A strict-correlation bound on the ground state of four electrons hopping on 8 sites of a face-centred cubic lattice

A finite lattice model has four spin-½ electrons, at most two per site. With coordinates in units of 1/√2, the sites are A (0,0,0), B (1,1,0), C (2,2,0), D (1,0,1), E (0,1,1), F (2,1,1), G (2,0,2), H (1,1,2). The softened Coulomb pair energy 240/(r + 2) is rounded to w = 80, 70, 64, 60 at squared distances r² = 1, 2, 3, 4. A pair on one site has w = 120. An attraction −w to each of F and G (−120 on the site itself) gives the rounded site energies v = A −124, B −144, C −140, D −160, E −134, F −200, G −200, H −160. With n_i counting the particles on site i, the Hamiltonian is Ĥ = T + Σ v_i n_i + W, where W is the total repulsion and T hops with amplitude −t = −8 along the bonds AB, AD, AE, BC, BD, BE, BF, CF, DE, DF, DG, DH, EH, FG, FH, GH. E₀ is its lowest eigenvalue.

Bounds are rounded outwards (lower ones down, upper ones up). Gaps come from the printed numbers.

The pair energies are
    A   B   C   D   E   F   G   H
A 120  80  60  80  80  64  60  64
B     120  80  80  80  80  64  70
C         120  64  64  80  60  64
D             120  80  80  80  80
E                 120  70  64  80
F                     120  80  80
G                         120  80
H                             120

Upper bounds. Without hopping, a best configuration (list of occupied sites) is ACFG, with repulsion 60 + 64 + 60 + 80 + 60 + 80 = 404 and site energy −664, so E₀ ≤ −260. A trial vector from diagonalizing 784 states of least |S_z| gives E₀ ≤ −312.91, with ⟨n⟩ = A 0.38, B 0.24, C 0.35, D 0.30, E 0.32, F 1.01, G 1.17, H 0.23. Gaps are relative to the 52.91 that hopping gains.

Lower bounds. For any potential u, Ĥ = (T + Σ (v_i + u_i) n_i) + (W − Σ u_i n_i). The first part describes free fermions, and is at least the sum of its lowest filled levels, which are rounded down here. The second is classical, and is at least its minimum over the 266 configurations.
1. Take u = 0. The filled levels sum to −2·215.34 − 2·193.40 = −817.48. The classical minimum is 388, at ACEG (tied with ACGH). So E₀ ≥ −429.48 (gap 220%).
2. Take u = −v, which leaves bare hopping. The filled levels sum to −2·34.39 − 2·11.32 = −91.42. The classical minimum is 404 − 664 = −260, at ACFG (tied with AFGG and CFGG). So E₀ ≥ −351.42 (gap 73%).
3. Take the mean field of the trial occupations, Σ_{j≠i} w_ij ⟨n_j⟩ + 60⟨n_i⟩, rounded and shifted: u = (0, 32, 6, 46, 17, 29, 11, 39). The filled levels sum to −2·195.81 − 2·171.85 = −735.32. The classical minimum is 438 − 123 = 315, at BCDH. So E₀ ≥ −420.32 (gap 203%).
4. Maximize over u, which is Kohn–Sham theory with the strictly correlated functional, and round: u = (0, 26, 8, 40, 14, 55, 62, 32). The filled levels sum to −2·164.97 − 2·139.98 = −609.90. The classical minimum is 404 − 125 = 279, at ACFG (tied with AFGH, BFGH, CDFG and CEFG). So E₀ ≥ −330.90 (gap 34%).

Before u is rounded, mixtures of the free ground states and of the classical minima share one density, A 0.19, B 0.33, C 0.61, D 0.31, E 0.17, F 1.00, G 1.00, H 0.39 (uncertified). The gap of 17.99 has two sources: the trial vector lies 6.21 above step 4's sum of levels and 11.78 above its classical minimum. Eight of the vector's likeliest configurations are
configuration | repulsion W | Σu | W − Σu above its minimum | probability
AFFG | 64 + 64 + 60 + 120 + 80 + 80 = 468 | 172 | 17 | 0.066
ACFG | 60 + 64 + 60 + 80 + 60 + 80 = 404 | 125 | 0 | 0.061
CEFG | 64 + 80 + 60 + 70 + 64 + 80 = 418 | 139 | 0 | 0.054
EFFG | 70 + 70 + 64 + 120 + 80 + 80 = 484 | 186 | 19 | 0.052
AFGG | 64 + 60 + 60 + 80 + 80 + 120 = 464 | 179 | 6 | 0.052
AFGH | 64 + 60 + 64 + 80 + 80 + 80 = 428 | 149 | 0 | 0.051
EFGG | 70 + 64 + 64 + 80 + 80 + 120 = 478 | 193 | 6 | 0.041
CDFG | 64 + 80 + 60 + 80 + 80 + 80 = 444 | 165 | 0 | 0.040

Changing the hopping, with u optimized anew and each gap relative to that hopping's gain:
t | E₀ ≥, with u = 0 | E₀ ≥, best u | E₀ ≤ | gap
2 | −413.1 | −274.41 | −266.78 | 113%
5 | −418.9 | −302.23 | −287.73 | 52%
8 | −429.5 | −330.90 | −312.91 | 34%
15 | −470.2 | −401.93 | −379.43 | 19%
50 | −834.9 | −789.28 | −760.33 | 5.8%
200 | −2541.0 | −2495.69 | −2465.35 | 1.4%